Freezing one spin at a time: a lower bound for a nine-site piece of the triangular lattice in the Hubbard model

The sites, with one orbital each, lie on a triangular grid:

   1   2
 3       4   5
   6   7   8
         9

The 12 nearest-neighbour bonds are 1–2, 4–5, 6–7–8–9, 1–3, 2–4, 3–6, 4–7, 4–8, 5–8 and 7–9. The Hamiltonian is H = −t Σ hᵢⱼ + U Σ nᵢ↑nᵢ↓, where hᵢⱼ = Σσ (c†ᵢσ cⱼσ + h.c.) hops along a bond. Here t = −1 and U = 2, so energies are in units of |t|.

We bound E₀, the lowest energy of this finite lattice model with six electrons, from below using only 9×9 matrices.

Bounds are rounded outwards (lower ones down, upper ones up), unless marked “about”. Gaps and percentages come from the printed numbers.

The one-electron levels are −2.194, −1.540, −1.295, −1.173, 0, 0.295, 1.194, 1.600 and 3.113, so six free electrons close a shell below a gap of 0.122. Minimizing the one-body part and the interaction separately gives about −10.06. From above, the best determinant found, with Sᶻ = 1, gives −8.092 and a Lanczos vector of spin 1 over 7056 determinants gives E₀ ≤ −8.414, a correlation energy of 0.322.

Every multiplet has a state with three electrons of each spin. Write H = H↑ + H↓, where H↑ has the up spins' one-body terms and half of the interaction. The down electrons don't move in H↑ (a Falicov–Kimball model), so its minimum is found by freezing them on three sites, raising those by 1, and filling the lowest three levels. H↓ has the same minimum. There are 84 patterns, in 44 symmetry classes, and all were bounded in interval arithmetic in <0.01 s. These are the lowest eight and the highest two. A bond is cut if just one of its ends holds a frozen electron.

frozen on | equivalent patterns | bonds cut | moving electrons there | energy ≥
{2, 5, 9} | 2 | 6 | 0.30 | −4.5957
{3, 5, 6} | 2 | 4 | 0.27 | −4.5908
{2, 5, 6} | 2 | 6 | 0.33 | −4.5764
{5, 8, 9} | 1 | 4 | 0.22 | −4.5403
{1, 2, 3} | 2 | 2 | 0.23 | −4.5312
{1, 3, 5} | 2 | 4 | 0.27 | −4.5211
{2, 4, 5} | 2 | 4 | 0.32 | −4.5063
{1, 5, 9} | 2 | 6 | 0.34 | −4.5025
{1, 4, 8} | 2 | 8 | not unique | −3.9626
{4, 7, 8} | 1 | 6 | not unique | −3.8794

With {2, 5, 9} frozen, the filled levels are −2.034, −1.374 and −1.188, and the next is −0.694. Before rounding, the filled levels add up to the table's first energy, so E₀ ≥ 2×(−4.5957) = −9.1914. That closes 53% of the distance from −10.06 to the upper bound and leaves 241% of the correlation energy.

Nothing yet makes the frozen and the moving electrons share one density, as the two spins do at Sᶻ = 0 in any multiplet. Adding Σ wᵢ(nᵢ↑ − nᵢ↓) to H↑ and subtracting it from H↓ leaves H unchanged, and keeps the halves mirror images. A moving electron now pays wᵢ and a frozen one −wᵢ. The table gives mean densities per spin and site for the pattern above, each rounded on its own, and tuned values of w, with w₁ = 0.

equivalent sites | frozen | moving | trial state | w
1, 3 | 0 | 0.42 | 0.29 | 0
2, 6 | 1/2 | 0.19 | 0.30 | −0.04
4, 7 | 0 | 0.51 | 0.37 | 0.12
5, 9 | 1 | 0.09 | 0.31 | −0.1
8 | 0 | 0.57 | 0.47 | 0.21

lowest patterns now | bonds cut | filled levels' sum ≥ | Σw over the pattern | energy ≥
{3, 4, 6} | 6 | −4.3802 | 0.08 | −4.4602
{3, 4, 8} | 8 | −4.1299 | 0.33 | −4.4599
{4, 5, 8} | 4 | −4.2296 | 0.23 | −4.4596
{5, 8, 9} | 4 | −4.4435 | 0.01 | −4.4535
{5, 7, 8} | 6 | −4.2082 | 0.23 | −4.4382
{2, 4, 8} | 6 | −4.1432 | 0.29 | −4.4332

So E₀ ≥ 2×(−4.4602) = −8.9204, and the gap shrinks by 35%, to 157% of the correlation energy. For other U and electron numbers N the same steps give:

U | N | a lowest pattern at w = 0 | bonds cut | E₀ ≥ | with tuned w | E₀ ≤ (determinant)
−4 | 6 | {3, 4, 8} | 8 | −17.681 | −17.318 | −16.008
0.5 | 6 | {2, 5, 6} | 6 | −9.775 | −9.606 | −9.500
4 | 6 | {5, 8, 9} | 4 | −8.775 | −8.453 | −6.741
8 | 6 | {5, 8, 9} | 4 | −8.494 | −8.050 | −5.906
16 | 6 | {1, 2, 3} | 2 | −8.326 | −7.843 | −5.906
2 | 2 | {8} | 4 | −4.388 | −4.190 | −4.076
2 | 4 | {1, 3} | 2 | −7.252 | −6.946 | −6.593
2 | 8 | {1, 2, 5, 6} | 6 | −9.881 | −9.481 | −8.795
2 | 10 | {1, 2, 3, 5, 7} | 8 | −7.918 | −7.845 | −6.959
2 | 12 | {1, 2, 3, 4, 6, 7} | 4 | −4.678 | −4.257 | −3.757